Weighted cluster bounds for the Hubbard model on the Union Jack lattice at n = 1

Spin-½ electrons move on an infinite two-dimensional lattice with sites A and B in each cell. Each cell's bonds, with the far end's cell offset in brackets, are of two types:
  α (half-diagonals): A–B, B–A(1,0), B–A(0,1), B–A(1,1), with t = 1
  β (sides): A–A(1,0), A–A(0,1), with t = 0.5
Coordination numbers are 8 for A, and 4 for B.

  H = −Σ_bonds t T_ij + Σ_sites U d_i,

with T_ij = Σ_σ (c†_iσ c_jσ + h.c.), n_i = n_i↑ + n_i↓ and d_i = n_i↑ n_i↓. Here U = 2. There is n = 1 electron per site, and e is the ground-state energy per site. How well do clusters of 2 to 8 sites, and stars, bound e from below?

Bounds are rounded outwards (lower ones down, upper ones up), and levels are rounded down unless marked “about”. Unless stated otherwise, gaps and percentages come from the printed numbers.

Single bonds. Sharing each site's terms equally among its bonds writes H − μ Σ n_i, with μ = 1, as a sum of two-site operators h.
  α, 4 per cell (1 = A, 2 = B): h = −T_12 + 0.25 d_1 + 0.5 d_2 − 0.125 n_1 − 0.25 n_2. Its covalent and even ionic singlets form [[−0.375, −2], [−2, 0]]. With N = 0 to 4 electrons the lowest levels are 0, −0.1875 − 0.0625√257 ≥ −1.1895, −0.1875 − 0.0625√1033 ≥ −2.1963, −0.1875 − 0.0625√257 ≥ −1.1895 and 0.
  β, 2 per cell (1 = A, 2 = A): h = −0.5 T_12 + 0.25(d_1 + d_2) − 0.125(n_1 + n_2). Its covalent and even ionic singlets form [[−0.25, −1], [−1, 0]]. The levels are 0, −0.625, −0.125 − 0.125√65 ≥ −1.1328, −0.625 and 0.
A cell has ⟨Σ n_i⟩ = 2, so e ≥ [4 × (−2.1963) + 2 × (−1.1328) + 1 × 2]/2 = −4.5254.

Stars. Give each site its own terms, with μ = 1, and half of each of its bonds. Its neighbours then enter through a single orbital 2, with hopping ½√(Σt²).
  A: Σt² = 4 × 1² + 4 × 0.5², so h = −√1.25 T_12 + 2 d_1 − n_1, with lowest levels 0, −0.5 − 0.5√6 ≥ −1.7248, −0.5 − 0.5√21 ≥ −2.7913, −0.5 − 0.5√6 ≥ −1.7248 and 0 for N = 0 to 4.
  B: Σt² = 4 × 1², so h = −T_12 + 2 d_1 − n_1, with lowest levels 0, −0.5 − 0.5√5 ≥ −1.6181, −0.5 − 0.5√17 ≥ −2.5616, −0.5 − 0.5√5 ≥ −1.6181 and 0 for N = 0 to 4.
So e ≥ [−2.7913 − 2.5616 + 1 × 2]/2 ≥ −1.6765.

Upper bounds come from trial states. Uncorrelated sites, filled at random so as to minimize just the on-site terms, have energy 0. A Hartree–Fock state with no appreciable local spins and about equal densities on equivalent sites gives e ≤ −1.2426. Separate strips holding 7/9 of the bonds, in matrix-product states of bond dimension 50, give e ≤ −1.0715. A gap is the distance from a lower bound to −1.2426, relative to the energy 1.2426 gained over the uncorrelated sites.

Anderson's clusters. Averaging a ground state over the lattice's symmetries keeps its energy and gives equivalent terms equal means. So if a cluster operator h has the same total coefficient, for each type of term, as one cell of H − μ Σ n_i, then 2e − 2μ = ⟨h⟩, which is at least the lowest level λ of h over all sectors of particle number and Sᶻ. Each bound has its own best μ, and a cluster's means refer to a mixture of the lowest states of h with the right density. The table gives the lower bound on e when each total is shared equally, and when the shares are optimized. Sites are named by position, so B10 is site B of cell (1,0).
row | sites | shape | bonds | largest sector | equal weights | optimized | gap | seconds
(a) | A00 B00 A01 | triangle | 2α 1β | 9 | −2.4175 | −2.4175 | 95% | <0.1
(b) | B00 A01 B01 A11 | two triangles | 4α 1β | 36 | −2.0257 | −2.0257 | 63% | <0.1
(c) | A00 B00 A01 A10 | two triangles | 3α 2β | 36 | −2.1379 | −1.9971 | 61% | 0.1
(d) | A00 B00 A01 A10 A11 | four triangles | 4α 4β | 100 | −1.8050 | −1.8050 | 45% | <0.1
(e) | B00 A01 B01 A10 B10 A11 | four triangles | 7α 2β | 400 | −1.9382 | −1.8390 | 48% | 0.5
(f) | A00 B00 A01 B01 A10 A11 | five triangles | 6α 4β | 400 | −1.9109 | −1.7078 | 37% | 0.6
(g) | B00 A01 B01 A02 B02 A11 A12 | six triangles | 8α 4β | 1225 | −1.7692 | −1.6611 | 34% | 1
(h) | A00 B00 A01 B01 A02 A10 A11 | six triangles | 7α 5β | 1225 | −1.8242 | −1.6948 | 36% | 2
(i) | B00 A01 B01 A02 B02 A11 B11 A12 | seven triangles | 10α 4β | 4900 | −1.7983 | −1.6336 | 31% | 9
(j) | A00 B00 A01 B01 A02 A10 A11 A12 | eight triangles | 8α 7β | 4900 | −1.7281 | −1.6659 | 34% | 5
With equal weights (e), (f), (h) and (i) each lose to some smaller cluster. Optimized, (f) with 6 sites beats every equal-weight row. At equal size, optimized (i) beats (j) despite having fewer bonds.

Number the sites as listed, from 1. Row (c) has bonds α 12 23 24, β 13 14. Its optimized weights, at μ = 1.91, round to
  h = −1.4 T_12 − 2.6(T_23 + T_24)/2 − (T_13 + T_14)/2 + 0.96 d_1 + 1.04(d_3 + d_4)/2 + 2 d_2 − 1.18 n_1 − 0.73(n_3 + n_4)/2 − 1.91 n_2.
With 0, 1, 2, … electrons the lowest levels are about 0.00, −4.00, −7.45, −7.75, −7.814, −7.796, −7.31, −5.73, −3.64. The proved minimum gives e ≥ [−7.8144 + 1.91 × 2]/2 = −1.9972. A separate certificate, not shown, has less rounded coefficients, and its own minimum over all particle numbers gives −1.9971.

Row (e) has bonds α 12 14 16 23 36 45 56, β 26 46. Its optimized weights, at μ = 2.13, round to
  h = −1.33(T_12 + T_14)/2 − 1.11 T_16 − 0.66(T_23 + T_45)/2 − 0.9(T_36 + T_56)/2 − (T_26 + T_46)/2 + 0.88(d_2 + d_4)/2 + 1.12 d_6 + 1.32 d_1 + 0.68(d_3 + d_5)/2 − 1.01(n_2 + n_4)/2 − 1.12 n_6 − 1.39 n_1 − 0.74(n_3 + n_5)/2.
The levels are about 0.00, −3.04, −5.77, −6.51, −7.17, −7.63, −7.938, −7.84, −7.67, −7.31, −6.79, −5.81, −4.52. The proved minimum gives e ≥ [−7.9381 + 2.13 × 2]/2 ≥ −1.8391. A separate certificate with less rounded coefficients gives −1.8390.

Row (f) has bonds α 12 23 25 26 34 46, β 13 15 36 56. Its optimized weights, at μ = 1.85, round to
  h = −1.07(T_12 + T_25)/2 − 1.88(T_23 + T_26)/2 − 1.05(T_34 + T_46)/2 − 0.27(T_13 + T_56)/2 − 0.24 T_15 − 0.49 T_36 + 0.43(d_1 + d_5)/2 + 1.57(d_3 + d_6)/2 + 1.64 d_2 + 0.36 d_4 − 0.45(n_1 + n_5)/2 − 1.4(n_3 + n_6)/2 − 1.47 n_2 − 0.38 n_4.
The levels are about 0.00, −2.94, −5.51, −6.30, −7.02, −7.116, −7.116, −7.084, −6.95, −6.62, −6.11, −4.93, −3.40. The proved minimum gives e ≥ [−7.1159 + 1.85 × 2]/2 ≥ −1.7080. A separate certificate with less rounded coefficients gives −1.7078.

Row (g) has bonds α 12 16 23 34 36 37 45 57, β 24 26 47 67. In its certificate, at μ = 1.52, h is the sum over rows of the coefficient times the average of the operators.
operators | equal share | mean at equal shares (uncertified) | optimized coefficient, rounded
T_ij on α bonds, total −4:
  T_12, T_16, T_45, T_57 | 1/2 | 1.09 | −1.13
  T_23, T_34, T_36, T_37 | 1/2 | 0.79 | −2.87
T_ij on β bonds, total −1:
  T_24, T_67 | 1/2 | 1.06 | −0.38
  T_26, T_47 | 1/2 | 0.08 | −0.62
d_i on B, total 2:
  d_1, d_5 | 2/3 | 0.18 | 0.39
  d_3 | 1/3 | 0.15 | 1.61
n_i on B, total −1.52:
  n_1, n_5 | 2/3 | 0.99 | −0.16
  n_3 | 1/3 | 0.91 | −1.36
The terms that leave no choice add 2(d_2 + d_4 + d_6 + d_7)/4 − 1.52(n_2 + n_4 + n_6 + n_7)/4.
The levels are about 0.00, −2.60, −4.80, −5.50, −6.14, −6.26, −6.363, −6.361, −6.362, −6.03, −5.65, −5.17, −4.60, −3.53, −2.08. The proved minimum gives e ≥ [−6.3627 + 1.52 × 2]/2 ≥ −1.6614. A separate certificate with less rounded coefficients gives −1.6611. Equal weights let ⟨T_24⟩ exceed ⟨T_26⟩ by 0.98, and the optimum brings both to about 0.52.

Reweighting (g) gains 0.1081, or 21% of its gap at equal weights. By the unrounded bounds of separate runs, reweighting only T_ij gives 68% of that gain, only n_i gives 2% and only d_i gives 1%. Reweighting all but T_ij gives 2%, all but n_i gives 72% and all but d_i gives 85%.

The gap 0.4185 of (g) splits among the terms of H by the difference of their uncertified means:
term | coefficient per site | mean in the bound | in the best trial state | part of the gap
T_ij on α bonds | −2 | 0.908 | 0.783 | 0.250
T_ij on β bonds | −0.5 | 0.524 | 0.365 | 0.080
d_i on A | 1 | 0.180 | 0.199 | 0.019
d_i on B | 1 | 0.237 | 0.307 | 0.070

Result: −1.6336 ≤ e ≤ −1.2426, a gap of 31%. The lower bound comes from row (i), by a separate certificate that is not shown.